Anticommutation bounds for Ising bonds with mixed axes in a field on a polyhedron of 4 triangles, 3 quadrilaterals and 3 hexagons

With Pauli matrices X, Y, Z on 13 sites, H is the sum of
−3XᵢXⱼ on i–j = 1–8, 1–10, 2–3, 3–4, 3–13, 5–12, 6–7, 6–9, 7–8, 8–9, 9–10, 11–12
−2ZᵢZⱼ on i–j = 1–2, 2–7, 4–5, 4–12, 4–13, 5–6, 10–11, 11–13, 12–13
−2Zᵢ on every site
Bound its lowest eigenvalue E₀.

Bounds, including those on the stars' eigenvalues, are rounded outwards (lower ones down, upper ones up). Percentages come from the printed bounds.

The 34 terms alone give E₀ ≥ −12×3 − 22×2 = −80. If strings P anticommute in pairs, (Σ cP)² = Σ c². Split H into such groups, and add up their minima:
  −3X₁X₈ − 2Z₁ ≥ −√13
  −3X₁X₁₀ − 2Z₁₀ ≥ −√13
  −3X₂X₃ − 2Z₂ ≥ −√13
  −3X₃X₄ − 2Z₄ ≥ −√13
  −3X₃X₁₃ − 2Z₁₃ ≥ −√13
  −3X₅X₁₂ − 2Z₅ ≥ −√13
  −3X₆X₇ − 2Z₂Z₇ ≥ −√13
  −3X₆X₉ − 2Z₅Z₆ ≥ −√13
  −3X₇X₈ − 2Z₇ ≥ −√13
  −3X₈X₉ − 2Z₈ ≥ −√13
  −3X₉X₁₀ − 2Z₁₀Z₁₁ ≥ −√13
  −3X₁₁X₁₂ − 2Z₁₁ ≥ −√13
  the 10 terms left, one by one, ≥ −20
So E₀ ≥ −12×√13 − 10×2 ≥ −63.267.

Halving some terms between two groups does better:
  −3X₁X₈ − 2Z₁Z₂ ≥ −√13
  −1.5X₁X₁₀ − 2Z₁ ≥ −2.5
  −1.5X₁X₁₀ − 2Z₁₀ ≥ −2.5
  −1.5X₂X₃ − 2Z₂ ≥ −2.5
  −1.5X₂X₃ − 2Z₃ ≥ −2.5
  −1.5X₃X₄ − 2Z₄Z₅ ≥ −2.5
  −1.5X₃X₄ − 2Z₄Z₁₃ ≥ −2.5
  −1.5X₃X₁₃ − 2Z₁₂Z₁₃ ≥ −2.5
  −1.5X₃X₁₃ − 2Z₁₃ ≥ −2.5
  −1.5X₅X₁₂ − 2Z₄Z₁₂ ≥ −2.5
  −1.5X₅X₁₂ − 2Z₅ ≥ −2.5
  −1.5X₆X₇ − 2Z₂Z₇ ≥ −2.5
  −1.5X₆X₇ − 2Z₅Z₆ ≥ −2.5
  −3X₆X₉ − 2Z₆ ≥ −√13
  −3X₇X₈ − 2Z₇ ≥ −√13
  −1.5X₈X₉ − 2Z₈ ≥ −2.5
  −1.5X₈X₉ − 2Z₉ ≥ −2.5
  −3X₉X₁₀ − 2Z₁₀Z₁₁ ≥ −√13
  −1.5X₁₁X₁₂ − 2Z₁₁ ≥ −2.5
  −1.5X₁₁X₁₂ − 2Z₁₂ ≥ −2.5
  −2Z₁₁Z₁₃ ≥ −2
  −2Z₄ ≥ −2
So E₀ ≥ −4×√13 − 16×2.5 − 2×2 ≥ −58.423.

Or split H into stars, each with the field on a site and half of each of its bonds. Their lowest eigenvalues are at least −4.243 for {1,6,7,10}, −4.273 for {2,5,11}, −4.925 for {3,8,9}, −5.221 for {4,13} and −5.001 for {12}, so E₀ ≥ −60.009.

From above, take a stabilizer state with Z₂ = Z₃ = Z₄ = Z₅ = Z₁₁ = Z₁₂ = Z₁₃ = X₁X₈ = X₁X₁₀ = X₆X₇ = X₆X₉ = X₇X₈ = +1. Then X₈X₉ = X₆X₇·X₆X₉·X₇X₈ = +1, X₉X₁₀ = X₁X₈·X₁X₁₀·X₆X₇·X₆X₉·X₇X₈ = +1, Z₄Z₅ = Z₄·Z₅ = +1, Z₄Z₁₂ = Z₄·Z₁₂ = +1, Z₄Z₁₃ = Z₄·Z₁₃ = +1, Z₁₁Z₁₃ = Z₁₁·Z₁₃ = +1 and Z₁₂Z₁₃ = Z₁₂·Z₁₃ = +1. The other 15 terms average 0, as each anticommutes with one of these (X₂X₃ with Z₂, X₃X₄ with Z₃, X₃X₁₃ with Z₃, X₅X₁₂ with Z₅, X₁₁X₁₂ with Z₁₁, Z₁Z₂ with X₁X₈, Z₂Z₇ with X₆X₇, Z₅Z₆ with X₆X₇, …). So E₀ ≤ −7×3 − 12×2 = −45.

A Lanczos vector on 8192 states certifies E₀ ≤ −53.39148. Relative to that upper bound, the groups are 9.4% off, the stars 12% and the stabilizer state 16%. A moment bound minimizes ⟨H⟩ requiring only ⟨O†O⟩ ≥ 0, for O in the span of 1 and:
  the 39 single Paulis (85 moments after symmetry): E₀ ≥ −60.851, 14% off
  the 34 terms, knowing only which anticommute (Lovász): E₀ ≥ −57.324, 7.4% off
  the terms, with their true products (269 moments): E₀ ≥ −56.201, 5.3% off
  + all strings on a site or bond (1086 moments, 0.7 s): E₀ ≥ −53.438, 0.087% off
  + products of touching terms (1678 moments, 2 s): E₀ ≥ −53.404, 0.023% off

Uncertified means of each type of term:
term | Lovász | last relaxation | a ground state
XX | 0.644 | 0.561 | 0.560
ZZ | 0.783 | 0.767 | 0.767
Z | 0.771 | 0.746 | 0.747